Completing the square for a quadratic-plus-octic potential in four dimensions

(a) A particle in four dimensions has H = −∇² + V with V = 9r⁸ + r²/2 (ħ²/2m = 1). E₀ is its lowest energy with angular momentum ℓ = 1. Bound E₀ from below by factorizing H, and from above by a trial state.
(b) As in (a), with ℓ = 2.

Bounds are rounded outwards (lower ones down, upper ones up). Gaps, and the percentages by which bounds miss, come from the rounded numbers as printed.

(a) Writing ψ = rYf(r), with Y a spherical harmonic, makes f a radial function in 6 dimensions, with ∇²f = f″ + 5f′/r and weight r⁵.

For real W(r), integrating ‖f′ + Wf‖² by parts gives H = A†A + U, with A = d/dr + W and U = V + div W − W², where div W = W′ + 5W/r (it is enough to treat f that vanish near r = 0). As A†A ≥ 0, E₀ ≥ inf U, and a number lies under U if the difference can be written with no negative term.

With W = ar, U = 9r⁸ + (1/2 − a²)r² + 6a, and inf U is largest near a = 3.98. For W = 4r,
  div W = 24 and W² = 16r²
  U = 9r⁸ − 31r²/2 + 24
  U − 91/6 = 9r⁸ − 31r²/2 + 53/6 = 9(r⁴ − 7/12)² + (21/2)(r² − 31/42)² + 17/336 ≥ 0
so E₀ ≥ 91/6 > 15.16.

Upper bound. The mean energy of any trial state is at least E₀. The state f = e^(−ar²/2) has ⟨rⁿ⁺²⟩/⟨rⁿ⟩ = (n + 6)/(2a), and kinetic energy 3a. So ⟨H⟩ = 3a + 3240/a⁴ + 3/(2a), which has a minimum near a = 5.35, and a = 5 gives E₀ ≤ 15 + 648/125 + 3/10 = 5121/250 < 20.49.

A more flexible state does better. Take f = (1 + 5r²)φ with φ = e^(−15r²/4), so that f′/φ = 5r/2 − 75r³/2. Averaging over the normalized φ², ⟨rⁿ⁺²⟩/⟨rⁿ⟩ = (n + 6)/15, so ⟨r²⟩ = 2/5, ⟨r⁴⟩ = 16/75, ⟨r⁶⟩ = 32/225, ⟨r⁸⟩ = 128/1125, ⟨r¹⁰⟩ = 1792/16875 and ⟨r¹²⟩ = 28672/253125. Then
  norm = ⟨25r⁴ + 10r² + 1⟩ = 16/3 + 4 + 1 = 31/3
  kinetic = ⟨5625r⁶/4 − 375r⁴/2 + 25r²/4⟩ = 200 − 40 + 5/2 = 325/2
  potential = ⟨225r¹² + 90r¹⁰ + 9r⁸ + 25r⁶/2 + 5r⁴ + r²/2⟩ = 28672/1125 + 3584/375 + 128/125 + 16/9 + 16/15 + 1/5 = 4889/125
and E₀ ≤ (325/2 + 4889/125)/(31/3) = 151209/7750 < 19.52.

So 15.16 ≤ E₀ ≤ 19.52, a gap of 23% of the height above the bottom of the well. Numerically (uncertified) E₀ ≈ 19.234. On the same scale the lower bound misses it by 21%, and the upper bounds 20.49 and 19.52 by 6.5% and 1.5%. In the numerical state, ⟨A†A⟩ makes up 26% of E₀ − 91/6 and ⟨U − 91/6⟩ the other 74%.

(b) Writing ψ = r²Yf(r), with Y a spherical harmonic, makes f a radial function in 8 dimensions, with ∇²f = f″ + 7f′/r and weight r⁷.

For real W(r), integrating ‖f′ + Wf‖² by parts gives H = A†A + U, with A = d/dr + W and U = V + div W − W², where div W = W′ + 7W/r (it is enough to treat f that vanish near r = 0).

With W = ar, U = 9r⁸ + (1/2 − a²)r² + 8a, and inf U is largest near a = 4.73. For W = 5r,
  div W = 40 and W² = 25r²
  U = 9r⁸ − 49r²/2 + 40
  U − 95/4 = 9r⁸ − 49r²/2 + 65/4 = 9(r⁴ − 3/4)² + (27/2)(r² − 49/54)² + 31/432 ≥ 0
so E₀ ≥ 95/4 = 23.75.

With W = br⁴ + ar, U = (9 − b²)r⁸ − 2abr⁵ + 11br³ + (1/2 − a²)r² + 8a, and inf U is largest near a = 3.67 and b = 2.18. For W = 87r⁴/40 + 147r/40,
  div W = 957r³/40 + 147/5 and W² = 7569r⁸/1600 + 12789r⁵/800 + 21609r²/1600
  U = 6831r⁸/1600 − 12789r⁵/800 + 957r³/40 − 20809r²/1600 + 147/5
  U − 143/5 = (r − 1)²[(r − 1/2)²(6831r⁴/1600 + 1759r³/200 + 7899r²/400 + 466r/25 + 1231/400) + 6421r⁵/1600 + 1009r⁴/1280] + (1/64)(r − 7/5)² ≥ 0
so E₀ ≥ 143/5 = 28.6.

Upper bound. The state f = e^(−ar²/2) has ⟨rⁿ⁺²⟩/⟨rⁿ⟩ = (n + 8)/(2a), and kinetic energy 4a. So ⟨H⟩ = 4a + 7560/a⁴ + 2/a, which has a minimum near a = 5.98, and a = 6 gives E₀ ≤ 24 + 35/6 + 1/3 = 181/6 < 30.17.

A more flexible state does better. Take f = (1 + 8r²)φ with φ = e^(−4r²), so that f′/φ = 8r − 64r³. Averaging over the normalized φ², ⟨rⁿ⁺²⟩/⟨rⁿ⟩ = (n + 8)/16, so ⟨r²⟩ = 1/2, ⟨r⁴⟩ = 5/16, ⟨r⁶⟩ = 15/64, ⟨r⁸⟩ = 105/512, ⟨r¹⁰⟩ = 105/512 and ⟨r¹²⟩ = 945/4096. Then
  norm = ⟨64r⁴ + 16r² + 1⟩ = 20 + 8 + 1 = 29
  kinetic = ⟨4096r⁶ − 1024r⁴ + 64r²⟩ = 960 − 320 + 32 = 672
  potential = ⟨576r¹² + 144r¹⁰ + 9r⁸ + 32r⁶ + 8r⁴ + r²/2⟩ = 8505/64 + 945/32 + 945/512 + 15/2 + 5/2 + 1/4 = 89353/512
and E₀ ≤ (672 + 89353/512)/29 < 29.20.

So 28.60 ≤ E₀ ≤ 29.20, a gap of 2.1% of the height above the bottom of the well. Numerically (uncertified) E₀ ≈ 28.855. On the same scale the lower bounds 23.75 and 28.60 miss it by 18% and 0.88%, and the upper bounds 30.17 and 29.20 by 4.6% and 1.2%. In the numerical state, and for the last W, ⟨A†A⟩ makes up 3% of E₀ − 143/5 and ⟨U − 143/5⟩ the other 97%.